A sum of squares for a multi-spin Ising model in a transverse field on an open chain of four sites

Each site has a spin ½ with Pauli matrices X, Y, Z, and a string is a product of these. Enclose the lowest eigenvalue E₀ of
  (a) H = 3Z₁Z₂Z₃ − Z₂Z₃Z₄ − 2X₁ − 5X₂ − 2X₃ − 5X₄
  (b) H = −Z₁Z₂Z₃ − Z₂Z₃Z₄ − 2X₁ − 4X₂ − 4X₃ − 2X₄

Bounds are rounded outwards (lower ones down, upper ones up). Unless stated otherwise, percentages come from the rounded numbers as printed.

(a) Giving each term its own lowest eigenvalue, E₀ ≥ −18. The aim is to write the energy as a constant plus squares A†A, whose means cannot be negative. In A†A, two strings with real coefficients leave a cross term only if they commute, and a relative factor i reverses that. Take
  A₁ = 10 + 3Z₁Z₂Z₃ − 2X₁ − 5X₂ − 2X₃
    A₁² = 142 + 60Z₁Z₂Z₃ − 40X₁ − 100X₂ − 40X₃ + 20X₁X₂ + 8X₁X₃ + 20X₂X₃
  A₂ = 1 − 5Z₂Z₃Z₄ + 5iZ₂Z₃Y₄
    A₂†A₂ = 51 − 10Z₂Z₃Z₄ − 50X₄
Let W = A₁² + 2A₂†A₂, and compare it with the energy term by term:
operator | coefficient in W | in 20H
Z₁Z₂Z₃ | 60 | 60
Z₂Z₃Z₄ | 2·(−10) = −20 | −20
X₁ | −40 | −40
X₂ | −100 | −100
X₃ | −40 | −40
X₄ | 2·(−50) = −100 | −100
X₁X₂ | 20 | 0
X₁X₃ | 8 | 0
X₂X₃ | 20 | 0
1 | 142 + 2·51 = 244 | 0
So 20H = W − 244 − 20X₁X₂ − 8X₁X₃ − 20X₂X₃. As ⟨W⟩ ≥ 0 and no string's mean exceeds 1 in size, E₀ ≥ (−244 − 20 − 8 − 20)/20 = −73/5 = −14.6.

For an upper bound, take these blocks side by side (unnormalized, with Z = 1 on ↑):
  3|↑↑↑⟩ + 4|↑↑↓⟩ + 4|↑↓↑⟩ + 3|↑↓↓⟩ + 4|↓↑↑⟩ + 3|↓↑↓⟩ + 3|↓↓↑⟩ + 4|↓↓↓⟩ on sites 1, 2 and 3, with ⟨X₁⟩ = ⟨X₂⟩ = ⟨X₃⟩ = 24/25, ⟨Z₂Z₃⟩ = 0, ⟨Z₁Z₂Z₃⟩ = −7/25
  |↑⟩ + |↓⟩ on site 4, with ⟨X₄⟩ = 1, ⟨Z₄⟩ = 0
A term's mean is the product of its parts' means in the blocks. This gives ⟨H⟩ = 3·(−7/25) − 2·(24/25) − 5·(24/25) − 2·(24/25) − 5 = −14.48.

Hence −14.6 ≤ E₀ ≤ −14.48, a gap of 0.83% of the trial energy's depth below the spectrum's mean (at 0). Numerically (uncertified) E₀ ≈ −14.5321, so the lower bound has 57% of the slack. Of the unrounded lower bound's slack in the ground state, in shares rounded to add up, the squares in turn hold 44%, 47%, and the leftover terms 9%.

(b) Term by term, E₀ ≥ −14. H is unchanged by the site permutation (1 4)(2 3). Average the ground state over the group that this generates, and write ≃ between operators that then have equal means. Then H ≃ −2Z₁Z₂Z₃ − 4X₁ − 8X₂. Take
  A₁ = 6 − Z₂Z₃Z₄ − 6X₄
    A₁² = 73 − 12Z₂Z₃Z₄ − 72X₄ ≃ 73 − 12Z₁Z₂Z₃ − 72X₁
  A₂ = 6Z₁Z₂Z₃ − 6iZ₁Z₂Y₃ − Z₁Z₄
    A₂†A₂ = 73 − 72X₃ − 12Z₂Z₃Z₄ ≃ 73 − 72X₂ − 12Z₁Z₂Z₃
Let W = A₁² + 2A₂†A₂:
operator | in W | in 18H
Z₁Z₂Z₃ | −12 + 2·(−12) = −36 | −36
X₁ | −72 | −72
X₂ | 2·(−72) = −144 | −144
1 | 73 + 2·73 = 219 | 0
So 18H ≃ W − 219. As ⟨W⟩ ≥ 0, E₀ ≥ −73/6 ≥ −12.1667.

For an upper bound, take these blocks side by side:
  7|↑↑↑⟩ + 6|↑↑↓⟩ + 6|↑↓↑⟩ + 7|↑↓↓⟩ + 6|↓↑↑⟩ + 7|↓↑↓⟩ + 7|↓↓↑⟩ + 6|↓↓↓⟩ on sites 1, 2 and 3, with ⟨X₁⟩ = ⟨X₂⟩ = ⟨X₃⟩ = 84/85, ⟨Z₂Z₃⟩ = 0, ⟨Z₁Z₂Z₃⟩ = 13/85
  |↑⟩ + |↓⟩ on site 4, with ⟨X₄⟩ = 1, ⟨Z₄⟩ = 0
This gives ⟨H⟩ = −13/85 − 2·(84/85) − 4·(84/85) − 4·(84/85) − 2 = −1023/85 ≤ −12.0352.

Hence −12.1667 ≤ E₀ ≤ −12.0352, a gap of 1.1% of the trial energy's depth below the spectrum's mean (at 0). Numerically E₀ ≈ −12.1007, so the lower bound has 50% of the slack. The squares hold 14%, 86%.